Dicke model of 10 + 5 qubits with a diamagnetic term and a direct dipole coupling

Qubits with Pauli matrices X, Y, Z form groups of N = 10 and 5, and Σₛ sums over group s. They couple to an untruncated mode through q = a + a† and yₛ = ΣₛXᵢ/√Nₛ. In units of a's quantum,
H = a†a + 0.125Σ₁Zᵢ + 0.75Σ₂Zᵢ + 0.1q² + 0.6qy₁ + 0.5qy₂ + 0.25y₁y₂.
Enclose the ground energy E over all spin sectors, and ⟨q²⟩.

Bounds are rounded outwards (lower ones down, upper ones up), and product states' energies are rounded up. Gaps come from the printed numbers.

With |A|² = A†A, a†a = |a − a†|²/4 + q²/4 − 1/2, so the commuting coordinates x = (q, y₁, y₂) have the potential xᵀKx/4, with K = [1.4, 1.2, 1; 1.2, 0, 0.5; 1, 0.5, 0]. The qubits' splittings are Δ = 0.25, 1.5. If each group were an oscillator (Holstein–Primakoff), the squared frequencies would be the eigenvalues of diag(1, 0.25, 1.5)(K + diag(0, 0.25, 1.5)), so z³ − 3.7125z² + 1.424375z + 0.388125 = 0 and z ≈ −0.182, 0.659, 3.24. A negative root means that ⟨X⟩ = 0 is unstable at large N, so there is no estimate. A product state with ⟨X⟩ = 0.976, 0.49, and each mode in its best Gaussian state, gives E ≤ −6.7172. Ritz's method on 2046 permutation-symmetric states about ⟨X⟩ = 0 gives E ≤ −6.7869, a gain of C ≈ 0.0697.

From below, subtract |A|²/4 for one operator A on each mode and each qubit, as if the ground state were a Gaussian in x.
For a: A = (a − a†) + 1.102q + 1.068y₁ + 0.425y₂. Its commutator leaves (1.102 − 1)/2 = 0.051.
For a qubit of group 1: A = −icY + 1.073(X − y₁/√10) + (0.072q + 0.085y₁ + 0.002y₂)/√10. Its own X has the weight 1.073 + (0.085 − 1.073)/10 = 0.9742, so c = 0.25/0.9742 ≈ 0.25662 makes the commutator supply 0.125Z. In the sum over the group, Σ(X − y/√N)² = N − y² and its cross terms cancel, so the group costs 10(c² + 1.073²)/4 ≤ 3.043.
For a qubit of group 2: A = −icY + 1.328(X − y₂/√5) + (0.422q + 0.036y₁ + 1.257y₂)/√5. Its own X has the weight 1.328 + (1.257 − 1.328)/5 = 1.3138, so c = 1.5/1.3138 ≈ 1.14173, and the cost is 5(c² + 1.328²)/4 ≤ 3.834.
Let W's rows be the linear forms in x that end each A. What is left of K is
K + diag(0, 1.073², 1.328²) − WᵀW = [0.002328, 0.001752, 0.001052; 0.001752, 0.002184, 0.000678; 0.001052, 0.000678, 0.002906].
That is positive semidefinite, with the nonzero pivots 0.0023, 8.7e-4, 0.0024, so E ≥ 0.051 − 3.043 − 3.834 = −6.826.

With more digits, and with parts of W left out:
restriction | lower bound | gap/C | time
no x in the mode's A (adiabatic) | −7.311 | 7.5 | 20 ms
W diagonal | −7.853 | 15 | 20 ms
no q in the qubits' A | −6.903 | 1.7 | 20 ms
no y in the mode's A | −7.290 | 7.2 | 20 ms
no restriction | −6.8221 | 0.51 | 20 ms

Re-optimized squares give H + 0.05q² ≥ −6.3078 and H − 0.05q² ≥ −7.5971. Subtracting E ≤ −6.7869 and dividing shows 9.582 ≤ ⟨q²⟩ ≤ 16.204 in the ground state, where a's vacuum has 1.

With one thing changed, and C taken afresh in each row:
change | product state's ⟨X⟩ | its energy | oscillator estimate | E | gap/C
mode–qubit couplings × 0.25 | 0, 0 | −4.9083 | −4.9754 | [−4.9701, −4.9690] | 0.018
× 0.5 | 0.617, −0.185 | −4.9450 | unstable | [−5.0551, −5.0461] | 0.089
× 0.75 | 0.902, −0.021 | −5.375 | unstable | [−5.482, −5.446] | 0.51
× 1.5 | 0.997, 0.919 | −13.559 | unstable | [−13.620, −13.575] | 2.8
× 2 | 0.999, 0.977 | −24.5439 | unstable | [−24.5801, −24.5492] | 5.8
each N × 4 | 0.976, 0.49 | −27.143 | unstable | [−27.247, −27.212] | 0.51
each N × 20 | 0.976, 0.49 | −136.086 | unstable | [−136.189, −136.154] | 0.51